Testing a 2-RDM bound against second-order perturbation theory: one C=N bond and two lone pairs of guanidine with its C–N3 bond stretched to 2.30 Å

Guanidine (CH₅N₃, SMILES NC(N)=N, with its heavy atoms numbered from the left), with its C–N3 bond stretched from 1.38 to 2.30 Å. Bond lengths in Å: C–N4 1.27. We keep 8 electrons in 6 delocalized RHF/cc-pVDZ orbitals, named by their main parts, and freeze the other 24. Filled in the mean field: 1 = σ(C–N4), 2 = sp(N1) + π(C–N4), 3 = sp(N4), 4 = sp(N1) − π(C–N4). Empty: 5 = π*(C–N4), 6 = σ*(C–N4).

H = Σ h_pq E_pq + ½ Σ (pq|rs)(E_pq E_rs − δ_qr E_ps), where E_pq = a_p†a_q + b_p†b_q, and a and b annihilate up and down electrons. Our bounds are for this finite model, defined by these rounded integrals, with h_pq = h_qp, (pq|rs) = (qp|rs) = (rs|pq) and all others zero. Repulsion integrals under 15 were replaced by their mean field. All energies are in millihartree.
h11 = −4543, h22 = −2984, h33 = −3644, h44 = −3198, h55 = −3078, h66 = −3106, h13 = 75, h16 = 299, h23 = −59, h24 = 454, h25 = −1, h34 = −17, h36 = 52, h45 = −327
(11|11) = 798, (11|22) = 372, (11|33) = 559, (11|44) = 475, (11|55) = 532, (11|66) = 722, (22|22) = 464, (22|33) = 298, (22|44) = 398, (22|55) = 395, (22|66) = 383, (33|33) = 672, (33|44) = 425, (33|55) = 441, (33|66) = 543, (44|44) = 435, (44|55) = 424, (44|66) = 462, (55|55) = 519, (55|66) = 545, (66|66) = 714
(12|12) = 28, (13|13) = 72, (14|14) = 57, (15|15) = 30, (16|16) = 145, (24|24) = 147, (25|25) = 74, (34|34) = 26, (35|35) = 29, (36|36) = 50, (45|45) = 107, (46|46) = 21, (56|56) = 42
(11|13) = −54, (11|16) = −62, (11|23) = 15, (11|24) = −147, (11|25) = 26, (11|36) = −34, (11|45) = 66, (22|13) = −34, (22|16) = 20, (22|24) = 79, (22|36) = −29, (22|45) = −57, (33|13) = 48, (33|16) = −94, (33|23) = 29, (33|24) = −128, (33|25) = −34, (33|36) = 39, (33|45) = 130, (44|16) = −45, (44|24) = −22, (44|25) = −32, (44|45) = 37, (55|13) = −29, (55|24) = −75, (55|25) = 46, (55|36) = −28, (66|13) = −56, (66|16) = −44, (66|24) = −127, (66|25) = 34, (66|36) = −24, (66|45) = 54
(12|14) = −38, (12|35) = −16, (12|56) = 30, (13|16) = −35, (13|25) = −25, (13|45) = 33, (14|35) = 25, (14|56) = −41, (15|26) = 17, (15|34) = 15, (15|46) = −22, (16|24) = 31, (16|25) = 60, (16|36) = −43, (16|45) = −86, (23|24) = −17, (23|45) = 15, (24|25) = −33, (24|45) = −80, (25|36) = −28, (25|45) = −42, (34|35) = 21, (35|56) = −16, (36|45) = 36

To see why a bound on the energy E of the lowest singlet is loose, we weaken the correlation. Let F = Σ ε_p n_p, where ε is the diagonal of the Fock matrix, and replace H by F + λ(H − F). Does the bound get the energy right to second order in λ, and which conditions make it do so? The variational 2-RDM (two-electron reduced density matrix) lower bound, or bootstrap, is a semidefinite program. Its unknowns are the one- and two-body moments (expectation values), and it minimizes ⟨H⟩ under conditions that the true state meets. The moments that it finds, the minimizer, need not be those of any state. They can be taken real, and averaged over spin rotations. We start with the sum rules ⟨N⟩ = 8, ⟨E_pq N⟩ = 8⟨E_pq⟩ and ⟨S²⟩ = 0, and with ⟨O†O⟩ ≥ 0 for every O that removes two electrons (the P condition), adds two (Q) or moves one (G). At each step we try further conditions, shortlist them by their results, and from that list keep the cheapest that gains at least three quarters as much as the best, as λ → 0 when we aim at weak coupling and otherwise at λ = 1.

For orbital 1, say, α1 = a1†a1, β1 = b1†b1, α1′ = 1 − α1, n1 = E11, m1 = 2 − n1, S1 is its spin, and z1, s1 and d1 project on zero, single and double occupation. A configuration lists the number of electrons in each orbital. The upper bound comes from a trial state, here the lowest singlet eigenvector, at −16973.047. Its main configurations, with their weights rounded down, are 222200 96.1%, 222020 1.4%, 212120 0.56%, 122111 0.45%, 202220 0.31%, 022202 0.20%. Numbers are computed in floating point unless they are called proved. Proved bounds are rounded outwards. Unproved energies and gains can be off by 1 in their last digit, as we round them so that they add up. Working uses the printed numbers, an expectation value given without working uses the unrounded moments, and a 0 may be a small number rounded.

The ε_p = h_pp + Σ_i [2(pp|ii) − (pi|pi)], summed over filled i, are −1090, −559, −506, −397, 266 and 898. The mean-field determinant has ⟨H⟩ = −16921.
Second-order perturbation theory lowers the energy by λ² times the sum over excitations of a squared matrix element divided by the rise in F. That is 4(22² − (−22)·(−86) + 86²)/2651 ≈ 9.04 for 14→56, 107²/1326 ≈ 8.63 for 44→55, 145²/3976 ≈ 5.29 for 11→66, 4(17² − 17·60 + 60²)/2813 ≈ 4.08 for 12→56, 74²/1650 ≈ 3.32 for 22→55, 4·36²/2067 ≈ 2.51 for 34→56, 2·42²/1488 ≈ 2.37 for 24→55, 4·28²/2229 ≈ 1.41 for 23→56 and 3.03 for the rest, which add up to 39.68.

At λ = 1, ½ and ¼, the lowest singlet's energy less the determinant's, divided by λ², is −52.047, −44.589 and −41.920. The gaps that P, Q and G leave, divided by λ², are 1.979, 1.025 and 0.773. Their limit as λ → 0 comes from another semidefinite program, for the first- and second-order changes in the moments, and is 0.655. It isn't zero, so P, Q and G get even the second-order energy wrong.

Step 1. We aim at weak coupling, and look at λ = ¼, with the lowest eigenvector there as the trial state. We show a few of the moments, rounded, in units of 10⁻⁶. We mostly pick ones that differ a lot from the trial state's, or that a test below depends on.
moment | meaning | trial state | minimizer
z1 | σ(C–N4) empty | 100 | 118
m1n6 | holes in σ(C–N4) times electrons in σ*(C–N4) | 740 | 808
m3n6 | holes in sp(N4) times electrons in σ*(C–N4) | 254 | 321
n5n6 | electrons in π*(C–N4) times electrons in σ*(C–N4) | 452 | 650
S1·S5 | spin correlation of σ(C–N4) and π*(C–N4) | 64 | 92
S5·S6 | spin correlation of π*(C–N4) and σ*(C–N4) | −91 | −126
E51E64 | electrons from σ(C–N4) to π*(C–N4) and from orbital 4 to σ*(C–N4) | −7321 | −5423
Against the trial state, the minimizer changes the terms of H that move no electrons by +0.056. Among the others, it saves most on moving two electrons from σ(C–N4) and orbital 4 to π*(C–N4) and σ*(C–N4) (−0.029), then a pair from σ(C–N4) to σ*(C–N4) (−0.025), then a pair from sp(N4) to σ*(C–N4) (−0.022).
With K = n5 + n6 electrons excited, ⟨K(K − 1)⟩/⟨K⟩ would be 1 for double excitations alone. It is 1.00 in the trial state and 1.15 in the minimizer, whose excitations come in larger bunches.

To leading order, a double excitation's probability is the square of its amplitude, the moment that moves two electrons from given filled to given empty spin orbitals. So the sum of those squares, divided by half the number of excited electrons, should be at most 1 to that order. It is 0.997 in the trial state and 1.020 in the minimizer, which gets more amplitude than it pays for in excited electrons.

To find the numbered tests, we scan thousands of simple inequalities at the minimizer, and pick a few that it breaks, favouring short ones with a large estimated gain.

Erdahl's T1 condition is ⟨O†O + OO†⟩ ≥ 0 for any sum O of products of three annihilators. The three-body terms cancel.
(1) This tests the amplitude for moving an electron from σ(C–N4) to sp(N4) with the T1 operators u = a1b1a6, v = a1a3b6 and w = a3b3a6, writing (u,v) for ⟨u†v + vu†⟩.
(u,u) = ⟨α1β1α6 + α1′β1′α6′⟩ = ⟨½ n6 + z1 − ½ m1n6⟩ = ½(755) + 118 − ½(808) = 91.5
(v,v) = ⟨α1α3β6 + α1′α3′β6′⟩ = ⟨½ n6 + ¼ m1m3 − ¼ m1n6 − ¼ m3n6 + ⅓ S1·S3 − ⅓ S1·S6 − ⅓ S3·S6⟩ = ½(755) + ¼(62) − ¼(808) − ¼(321) + ⅓(−7) − ⅓(−203) − ⅓(−86) ≈ 205
(w,w) = ⟨α3β3α6 + α3′β3′α6′⟩ = ⟨½ n6 + z3 − ½ m3n6⟩ = ½(755) + 63 − ½(321) = 280
(u,v) = ⟨−a3†b6†b1a6⟩ = ⟨−⅙ E31n6 − ⅓ E61E36⟩ = −⅙(393) − ⅓(−481) ≈ 95
(u,w) = ⟨a3†b3†b1a1⟩ = ⟨½ E31²⟩ = ½(146) = 73
(v,w) = ⟨a6†b3†b6a1⟩ = ⟨⅙ E31n6 + ⅓ E61E36⟩ = ⅙(393) + ⅓(−481) ≈ −95
For O = 6u − 4v − 3w, (O,O) = 36(91.5) + 16(205) + 9(280) − 48(95) − 36(73) + 24(−95) = −374, which is impossible. The trial state gives 512.

(2) W = 3 S1·S6 − 5 S1·S5 vanishes unless σ(C–N4) has an unpaired electron. If only orbital 6 has one too, W ≥ −9/4, and if only 5 has, W ≥ −5/4. If both have, W is −½ in the quartet and −3 or 4 in the doublets. So W ≥ −3 s1.
⟨3 s1 + 3 S1·S6 − 5 S1·S5⟩ = 3(315) + 3(−203) − 5(92) = −124, which is impossible. The trial state gives 72. Mixing in 124/196 ≈ 63% of the trial state would repair it, so alone it can close at most that much of the gap.

T2 is like T1, but for products of a creator followed by two annihilators. T2′ extends T2 by letting each of its two squares add its own single annihilators, on any of the same orbitals, to O. Braces limit O to some orbitals. Three sets in braces give the orbitals for each of O's three factors. Doublet or quartet limits O to that spin.
A condition's cost is its number of Lagrange multipliers: one for an equation or inequality, and r(r + 1)/2 for each spin block with r rows, which makes 2034 for P, Q and G.
Several candidates are chosen in advance, with each factor on all the filled or all the empty orbitals. They include two blocks of T2′ that we already expect, together, to get the second order right. To search for good orbitals for another condition, we estimate the gains of many choices at the λ that we look at, solve with up to three of the most promising, and list the best at that λ. Other candidates may just take the orbitals of a numbered test. In all we solve with 21 conditions, and list 13.
condition | cost | gap/λ² at 1 | at ½ | at ¼ | as λ → 0
(2) alone | 1 | 1.969 | 0.996 | 0.748 | 0.637
T1 on {1,3,6} | 37 | 1.852 | 0.991 | 0.750 | 0.632
T1 on {1,2,3,4}{5,6}{5,6} | 146 | 1.933 | 0.967 | 0.731 | 0.628
T2 on {1,2,3,4}†{5,6}{5,6} | 146 | 1.979 | 1.025 | 0.773 | 0.655
quartet T1 | 210 | 1.979 | 1.025 | 0.773 | 0.655
T2′ on {1,2,3,4}†{5,6}{5,6} | 416 | 1.646 | 0.576 | 0.319 | 0.219
T2 on {1,3,5} | 423 | 1.896 | 0.881 | 0.636 | 0.531
T2 on {5,6}†{1,2,3,4}{5,6} | 664 | 1.737 | 0.858 | 0.637 | 0.541
T2′ on {1,3,4}†{1,3}{5,6} | 673 | 1.787 | 0.799 | 0.558 | 0.451
quartet T2 on {1,2,4,6}†{1,4,5,6}{2,4,5,6} | 820 | 1.585 | 0.744 | 0.534 | 0.441
T1 on {1,3,4,5,6} | 875 | 1.480 | 0.735 | 0.555 | 0.476
T2′ on {5,6}†{1,2,3,4}{1,2,3,4} | 1068 | 1.765 | 0.743 | 0.441 | 0.297
T2′ on {1,2,3,4}†{5,6}{5,6} plus T2′ on {5,6}†{1,2,3,4}{1,2,3,4} | 1484 | 1.569 | 0.457 | 0.176 | 0.000
The cheapest that gets the second order right, to these digits, is T2′ on {1,2,3,4}†{5,6}{5,6} plus T2′ on {5,6}†{1,2,3,4}{1,2,3,4}. We keep T2′ on {1,2,3,4}†{5,6}{5,6} plus T2′ on {5,6}†{1,2,3,4}{1,2,3,4}.

Step 2. We aim at full strength, and look at λ = 1. The unit is now 10⁻⁴.
moment | meaning | trial state | minimizer
n5 | electrons in π*(C–N4) | 605 | 641
m1n6 | holes in σ(C–N4) times electrons in σ*(C–N4) | 165 | 185
n5n6 | electrons in π*(C–N4) times electrons in σ*(C–N4) | 99 | 152
E61² | a pair from σ(C–N4) to σ*(C–N4) | −926 | −988
E31n6 | an electron from σ(C–N4) to sp(N4), times electrons in σ*(C–N4) | 81 | 89
Against the trial state, the minimizer changes the terms of H that move no electrons by +3.19. Among the others, it saves most on moving a pair from σ(C–N4) to σ*(C–N4) (−0.91), then a pair from orbital 4 to π*(C–N4) (−0.88), then a pair from sp(N4) to σ*(C–N4) (−0.42).

(3) This tests the amplitude for moving an electron from σ(C–N4) to sp(N4) with the T1 operators u = a1a6b6, v = a3a6b6 and w = b4a5a6.
(u,u) = ⟨α1α6β6 + α1′α6′β6′⟩ = ⟨½ m1 + d6 − ½ m1n6⟩ = 7
(v,v) = ⟨α3α6β6 + α3′α6′β6′⟩ = ⟨½ m3 + d6 − ½ m3n6⟩ = 29
(w,w) = ⟨β4α5α6 + β4′α5′α6′⟩ = ⟨½ m4 − ¼ m4n5 − ¼ m4n6 + ¼ n5n6 − ⅓ S4·S5 − ⅓ S4·S6 + ⅓ S5·S6⟩ = 31
(u,v) = ⟨−a3†a1 + a3†a1α6 + a3†a1β6⟩ = ⟨−½ E31 + ½ E31n6⟩ = 14
(u,w) = ⟨a1†b6†b4a5⟩ = ⟨⅙ E14E65 + ⅓ E64E15⟩ = 7
(v,w) = ⟨a3†b6†b4a5⟩ = ⟨⅙ E34E65 + ⅓ E64E35⟩ = −8
For O = 4u − 2v − w, (O,O) = 16(7) + 4(29) + 31 − 16(14) − 8(7) + 4(−8) = −53, which is impossible. The trial state gives 68. So alone it can close at most 53/121 ≈ 44% of the gap.

We can ask that a few orbitals have a positive reduced density matrix, with only the electron numbers and spins that the other orbitals can complete. Its higher moments are new unknowns, shared with any other condition on those orbitals.
We solve with 10 conditions, and list 5.
condition | cost | gap/λ² at 1 | at ½ | at ¼ | as λ → 0
(3) alone | 1 | 1.549 | 0.449 | 0.172 | 0.000
density matrix of {1,3,5,6} | 507 | 1.022 | 0.245 | 0.085 | 0.000
T1 on {1,2,3,4}{1,2,3,4}{5,6} | 606 | 1.426 | 0.421 | 0.163 | 0.000
T1 on {1,3,4,5,6} | 875 | 1.272 | 0.392 | 0.152 | 0.000
quartet T2 on {1,3,4,5,6} | 1275 | 1.016 | 0.308 | 0.123 | 0.000
We keep the density matrix of {1,3,5,6}.

Step 3. We aim at full strength, and look at λ = 1.
moment | meaning | trial state | minimizer
d5 | π*(C–N4) doubly occupied | 248 | 265
n5 | electrons in π*(C–N4) | 605 | 628
m4n5 | holes in orbital 4 times electrons in π*(C–N4) | 797 | 838
E61² | a pair from σ(C–N4) to σ*(C–N4) | −926 | −975
E42n5 | an electron from orbital 2 to orbital 4, times electrons in π*(C–N4) | 433 | 460
Against the trial state, the minimizer changes the terms of H that move no electrons by +2.42. Among the others, it saves most on moving a pair from σ(C–N4) to σ*(C–N4) (−0.72), then two electrons from σ(C–N4) and orbital 4 to π*(C–N4) and σ*(C–N4) (−0.58), then a pair from orbital 4 to π*(C–N4) (−0.43).

(4) This tests the amplitude for moving an electron from orbital 2 to orbital 4 with the T2 operators u = b1†a4a5, v = b1†a2a5 and w = b5†a5a6.
(u,u) = ⟨β1′α4α5 + β1α4′α5′⟩ = ⟨½ m4 − ¼ m1m4 + ¼ m1n5 − ¼ m4n5 + ⅓ S1·S4 + ⅓ S1·S5 + ⅓ S4·S5⟩ = 8
(v,v) = ⟨β1′α2α5 + β1α2′α5′⟩ = ⟨½ m2 − ¼ m1m2 + ¼ m1n5 − ¼ m2n5 + ⅓ S1·S2 + ⅓ S1·S5 + ⅓ S2·S5⟩ = 20
(w,w) = ⟨α5β5′α6 + α5′β5α6′⟩ = ⟨½ n5 − d5 + ⅔ S5·S6⟩ = 33
(u,v) = ⟨−a4†a2 + a4†a2β1′ + a4†a2α5⟩ = ⟨−½ E42 + ⅓ E42m1 + ⅙ E42n5 − ⅙ E41E12 − ⅙ E52E45⟩ = 12
(u,w) = ⟨a6†b1†b5a4⟩ = ⟨⅙ E14E65 + ⅓ E64E15⟩ = 9
(v,w) = ⟨a6†b1†b5a2⟩ = ⟨⅙ E12E65 + ⅓ E62E15⟩ = −3
For O = 3u − 2v − w, (O,O) = 9(8) + 4(20) + 33 − 12(12) − 6(9) + 4(−3) = −25, which is impossible. The trial state gives 25.3.

We solve with 9 conditions, and list 5.
condition | cost | gap/λ² at 1 | at ½ | at ¼ | as λ → 0
(4) with any coefficients | 6 | 1.011 | 0.245 | 0.085 | 0.000
T2′ on {2,4,5} | 606 | 1.022 | 0.245 | 0.085 | 0.000
T1 on {1,3,4,5,6} | 875 | 0.890 | 0.232 | 0.083 | 0.000
quartet T2 on {1,2,3,4,5,6}†{1,4,5,6}{2,4,5,6} | 1830 | 0.612 | 0.136 | 0.034 | 0.000
T2 on {1,2,3,4}†{1,2,3,4}{5,6} | 2608 | 0.883 | 0.191 | 0.054 | 0.000
We keep quartet T2 on {1,2,3,4,5,6}†{1,4,5,6}{2,4,5,6}.

Step 4. We aim at full strength, and look at λ = 1.
moment | meaning | trial state | minimizer
d5 | π*(C–N4) doubly occupied | 248 | 255
n5 | electrons in π*(C–N4) | 605 | 616
n6 | electrons in σ*(C–N4) | 155 | 161
E61E54 | electrons from σ(C–N4) to σ*(C–N4) and from orbital 4 to π*(C–N4) | 1198 | 1234
E63E54 | electrons from sp(N4) to σ*(C–N4) and from orbital 4 to π*(C–N4) | −757 | −797
Against the trial state, the minimizer changes the terms of H that move no electrons by +1.38. Among the others, it saves most on moving two electrons from σ(C–N4) and orbital 4 to π*(C–N4) and σ*(C–N4) (−0.53), then two electrons from sp(N4) and orbital 4 to π*(C–N4) and σ*(C–N4) (−0.29), then a pair from σ(C–N4) to σ*(C–N4) (−0.26).

We solve with 4 conditions, and list 3.
condition | cost | gap/λ² at 1 | at ½ | at ¼ | as λ → 0
density matrix of {1,3,4,5} | 507 | 0.539 | 0.123 | 0.030 | 0.000
T2 on {1,2,3,4}†{1,2,3,4}{5,6} | 2608 | 0.607 | 0.134 | 0.032 | 0.000
all of T1 | 2695 | 0.470 | 0.102 | 0.027 | 0.000
We keep all of T1.

At λ = 1 the gap is now 0.470, and the error in the second-order energy has gone from 0.655 to 0.000. Leaving out each addition in turn would lose 0.014, 0.159, 0.025 and 0.142 at λ = 1. For comparison, P, Q and G would leave 0.771 with all of T1 at a cost of 2695, or 0.022 with all of T2′ at a cost of 30201.

For the conditions that we kept, the Lagrange multipliers write H as a constant plus terms with nonnegative expectation values (a sum-of-squares certificate, too long to print). Rounding them and the trial state, checking in exact arithmetic and rounding the result outwards proves −16973.518 ≤ E ≤ −16973.047.
Evaluating the certificate in the trial state shows where the remaining gap is, rounded so as to add up: 0.087 in Q, 0.246 in G, 0.022 in T2′ on {1,2,3,4}†{5,6}{5,6} plus T2′ on {5,6}†{1,2,3,4}{1,2,3,4}, 0.016 in the density matrix of {1,3,5,6}, 0.027 in quartet T2 on {1,2,3,4,5,6}†{1,4,5,6}{2,4,5,6} and 0.072 in all of T1. The other condition has under 0.001.